Random isotopes in a harmonic chain: the zero-point energy

Atoms of mass 1 on the infinite chain have one displacement x each. A site has 2 neighbours. A bond costs ½K(x_i − x_j)², with K = 1, and each site has a tether 2x². Independently, with probability 1/2, each atom has its mass multiplied by 1/2.
Bound the quantum ground-state energy per atom, e, with ħ = 1.

Bounds and ranges, including those in percent, are rounded outwards (lower ends down, upper ends up). Gaps and other percentages come from the printed bounds.

Let ξ = 1 or 2 be the factor on an atom's inverse mass, so that ξ_k = ⟨ξᵏ⟩ = 3/2, 5/2, 9/2, 17/2, 33/2. With D the force-constant matrix in mass-weighted coordinates, e = ½ tr √D per atom. This is 1.216006 to 1.216007 if every ξ = 1, and 1.719693 to 1.719694 if every ξ = 2. It is jointly concave in the ξ's and, as a trace norm, jointly convex in their square roots. By Jensen's inequality, the uniform crystal with ξ = 3/2 gives e ≤ 1.4893, and that with ξ = 1.457 ≤ ⟨√ξ⟩² gives e ≥ 1.4677. The latter is also the energy of two pure domains, up to rounding.

At most μ₀ = 1 mode per atom can have ω > 0. The moments μ_k = tr Dᵏ per atom are sums over closed walks on the atoms. Staying has the weight 6/m, and stepping along a bond −K/m. Using one atom j times brings a factor ξ_j:
μ₁ = 6ξ₁ = 9
μ₂ = 36ξ₂ + 2ξ₁² = 189/2
μ₃ = 216ξ₃ + 36ξ₁ξ₂ = 1107
μ₄ = 1296ξ₄ + 288ξ₁ξ₃ + 146ξ₂² + 4ξ₁²ξ₂ = 13895
μ₅ = 7776ξ₅ + 2160ξ₁ξ₄ + 2220ξ₂ξ₃ + 60ξ₁²ξ₃ + 60ξ₁ξ₂² = 181989

Now 2e sums ω over the modes, and μ_k sums ω²ᵏ. By Hölder's inequality, e ≤ ½√(μ₀μ₁) ≤ 1.5000 and e ≥ ½√(μ₁³/μ₂) ≥ 1.3887. Polynomials that are nonnegative for ω ≥ 0 and have no odd power beyond ω, summed over the modes, do better:
(ω − 3)⁴(ω² + 12ω + 45) = ω⁶ − 45ω⁴ + 1215ω² − 3888ω + 3645 ≥ 0, so 7776e ≤ 3645μ₀ + 1215μ₁ − 45μ₂ + μ₃, or e ≤ 1.4705.
ω(ω − 3)²(ω − 4)²(61ω³ + 854ω² + 4309ω + 8232) = 61ω⁸ − 3194ω⁶ + 64621ω⁴ − 762480ω² + 1185408ω ≥ 0, so 2370816e ≥ 762480μ₁ − 64621μ₂ + 3194μ₃ − 61μ₄, or e ≥ 1.4525.

Such polynomials with n double roots need the moments up to μ_2n, and the best roots are Gauss nodes. The moments are exact, from an expansion in the fluctuations of ξ with the listed number of terms.
n | μ_2n/μ_(2n−1) | terms | e ≥ | e ≤ | gap/upper bound | seconds from n − 1 to n
2 | 12.6 | 66 | 1.4624 | 1.4689 | 0.44% | 0.004
3 | 13.5 | 182 | 1.46751 | 1.46806 | 0.037% | 0.004
4 | 13.9 | 458 | 1.467961 | 1.468011 | 0.0034% | 0.004
5 | 14.2 | 1052 | 1.468002 | 1.468008 | 0.00041% | 0.009
In all, 1.468002 ≤ e ≤ 1.468008.

The random mixture lies 0.010% to 0.011% above two pure domains, so zero-point motion strictly favours demixing. At other probabilities, with n = 15:
probability | μ₁ | μ₂ | e ≥ | e ≤ | excess over domains
0.1 | 6.6 | 49.22 | 1.266431 | 1.266432 | 0.004% to 0.005%
0.25 | 7.5 | 66.125 | 1.342045 | 1.342046 | 0.008% to 0.009%
0.75 | 10.5 | 123.125 | 1.593889 | 1.593890 | 0.007% to 0.008%
0.9 | 11.4 | 140.42 | 1.669381 | 1.669382 | 0.003% to 0.004%